Effective mass along ∇x from the ground state's density, in a body-centred cubic lattice with space group Ia3̄d

In the infinite continuum, H = −∇² + (∇²√ρ)/√ρ has ground state √ρ, where

ρ = 1 + 0.25 C₁ − 0.25 C₂
C₁ = sin 2x cos y sin z + cyclic
C₂ = cos 4x cos 2y cos 2z + cyclic

For small k along ∇x the lowest band is φ|k|². Bound φ = m/m*, which is also a mean-field condensate's superfluid fraction at this density. “+ cyclic” adds the two images, under x → y → z → x, of all the terms before it in its sum.

Bounds are rounded outwards (lower ones down, upper ones up). Percentages come from the printed numbers.

For periodic u, the state √ρ exp(iκ(x + u)) has energy κ²J, where J = ⟨ρ|∇(x + u)|²⟩ is a mean over the cell. The best u is exact to order κ², so φ = min J. Subdividing the cell proves 0.24 ≤ ρ ≤ 1.42, so φ ≥ 0.24. By Cauchy–Schwarz, any conserved current also gives a lower bound. A uniform one gives φ ≥ 1/⟨1/ρ⟩ ≥ 0.94, and straight streamlines (Leggett) the mean of each line's harmonic mean, φ ≥ 0.94. At fixed x, ρ averages to 1, so no u(x) improves on φ ≤ 1.

Any u has a residual r = ∇·ρ∇(x + u), and correcting it would lower J by exactly ⟨r (−∇·ρ∇)⁻¹ r⟩. Replacing ρ there by its extremes puts the minimum between J − R/0.24 and J − R/1.42, where R = ⟨r (−∇²)⁻¹ r⟩. These 20 waves are needed, with −∇²f = tf:

wave | t | mean square
f₁ = cos 2x cos y sin z | 6 | 1/8
f₂ = cos x sin 2y cos z − sin x sin y sin 2z | 6 | 1/4
f₃ = sin 4x cos 2y cos 2z | 24 | 1/8
f₄ = sin 2x cos 4y cos 2z + sin 2x cos 2y cos 4z | 24 | 1/4
f₅ = cos 3y sin z + cos y sin 3z | 10 | 1/2
f₆ = cos 3x sin 2y cos z + sin 3x sin y sin 2z | 14 | 1/4
f₇ = cos 2x cos 3y sin z − cos 2x cos y sin 3z | 14 | 1/4
f₈ = sin x sin 3y sin 2z + cos x sin 2y cos 3z | 14 | 1/4
f₉ = sin 4x | 16 | 1/2
f₁₀ = sin 4x cos 2y − sin 4x cos 2z | 20 | 1/2
f₁₁ = sin 3x sin 3y sin 2z − cos 3x sin 2y cos 3z | 22 | 1/4
f₁₂ = cos 2x cos 3y sin 3z | 22 | 1/8
f₁₃ = cos 4x cos 3y sin z + cos 4x cos y sin 3z | 26 | 1/4
f₁₄ = cos 5y sin z − cos y sin 5z | 26 | 1/2
f₁₅ = cos 5y sin 3z + cos 3y sin 5z | 34 | 1/2
f₁₆ = cos 6x cos y sin z | 38 | 1/8
f₁₇ = cos 4x cos 5y sin z − cos 4x cos y sin 5z | 42 | 1/4
f₁₈ = cos 6x cos 3y sin z − cos 6x cos y sin 3z | 46 | 1/4
f₁₉ = cos 4x cos 5y sin 3z + cos 4x cos 3y sin 5z | 50 | 1/4
f₂₀ = cos 6x cos 3y sin 3z | 54 | 1/8

∇x·∇C₁ = 2 f₁ + f₂ and ∇x·∇C₂ = −4 f₃ − 2 f₄. So u = 0 has r = 0.5 f₁ + 0.25 f₂ + f₃ + 0.5 f₄ and R = 0.5²×(1/8)/6 + 0.25²×(1/4)/6 + 1²×(1/8)/24 + 0.5²×(1/4)/24 ≈ 0.015625, giving 0.934 ≤ φ ≤ 0.989, which gains nothing from below. Next vary u in f₁.

−∇·(C₁∇f₁) = (3/8) f₂ − (3/2) f₃ + (7/8) f₆ − (7/8) f₈ + f₉ + (5/4) f₁₀ + (11/8) f₁₁
−∇·(C₂∇f₁) = (3/4) f₁ + (1/2) f₅ + (1/4) f₇ + (1/4) f₁₂ − (1/2) f₁₃ − (1/2) f₁₄ + f₁₅ − (5/4) f₁₆ − (3/2) f₁₇ − (7/4) f₁₈ + 2 f₁₉ + (9/4) f₂₀

With coefficient c₁, J = 1 − 0.125 c₁ + 0.7265625 c₁². Near its minimum, u = 0.086 f₁ has J ≈ 0.9946 and
r = 0.000125 f₁ + 0.2419375 f₂ + 1.03225 f₃ + 0.5 f₄ + 0.01075 f₅ − 0.0188125 f₆ + 0.005375 f₇ + 0.0188125 f₈ − 0.0215 f₉ − 0.026875 f₁₀ − 0.0295625 f₁₁ + 0.005375 f₁₂ − 0.01075 f₁₃ − 0.01075 f₁₄ + 0.0215 f₁₅ − 0.026875 f₁₆ − 0.03225 f₁₇ − 0.037625 f₁₈ + 0.043 f₁₉ + 0.048375 f₂₀.
Then R ≈ 0.0107 (its largest parts being 52% from f₃, 24% from f₄ and 23% from f₂), so 0.950 ≤ φ ≤ 0.988. The best u has the symmetry of ∇x·∇ρ, and all such waves up to a cutoff give:

symmetrized waves in u | J ≤ | φ ≥ | φ ≤ | width/(1 − φ) | time
15 with t ≤ 24 | 0.9835 | 0.9819 | 0.9833 | 8.3% | 1 ms
33 with t ≤ 40 | 0.9835 | 0.9820 | 0.9832 | 7.1% | 2 ms
73 with t ≤ 68 | 0.98321 | 0.98264 | 0.98312 | 2.8% | 2 ms
163 with t ≤ 116 | 0.983058 | 0.983008 | 0.983050 | 0.25% | 5 ms
365 with t ≤ 198 | 0.9830439 | 0.9830371 | 0.9830428 | 0.034% | 16 ms

So 1.0172497 ≤ m*/m ≤ 1.0172557. Second order in ρ − 1 gives 1 − 0.015625, which is provably too high, by about 7.9% of 1 − φ.

Changing the modulation gives:

ρ | second order | certified φ
1 + 0.125 C₁ − 0.125 C₂ | 0.9961 | [0.9959, 0.9960]
1 − 0.125 C₁ + 0.125 C₂ | 0.9961 | [0.9961, 0.9962]
1 − 0.25 C₂ | 0.9922 | [0.9918, 0.9919]
1 + 0.25 C₁ | 0.9922 | [0.9922, 0.9923]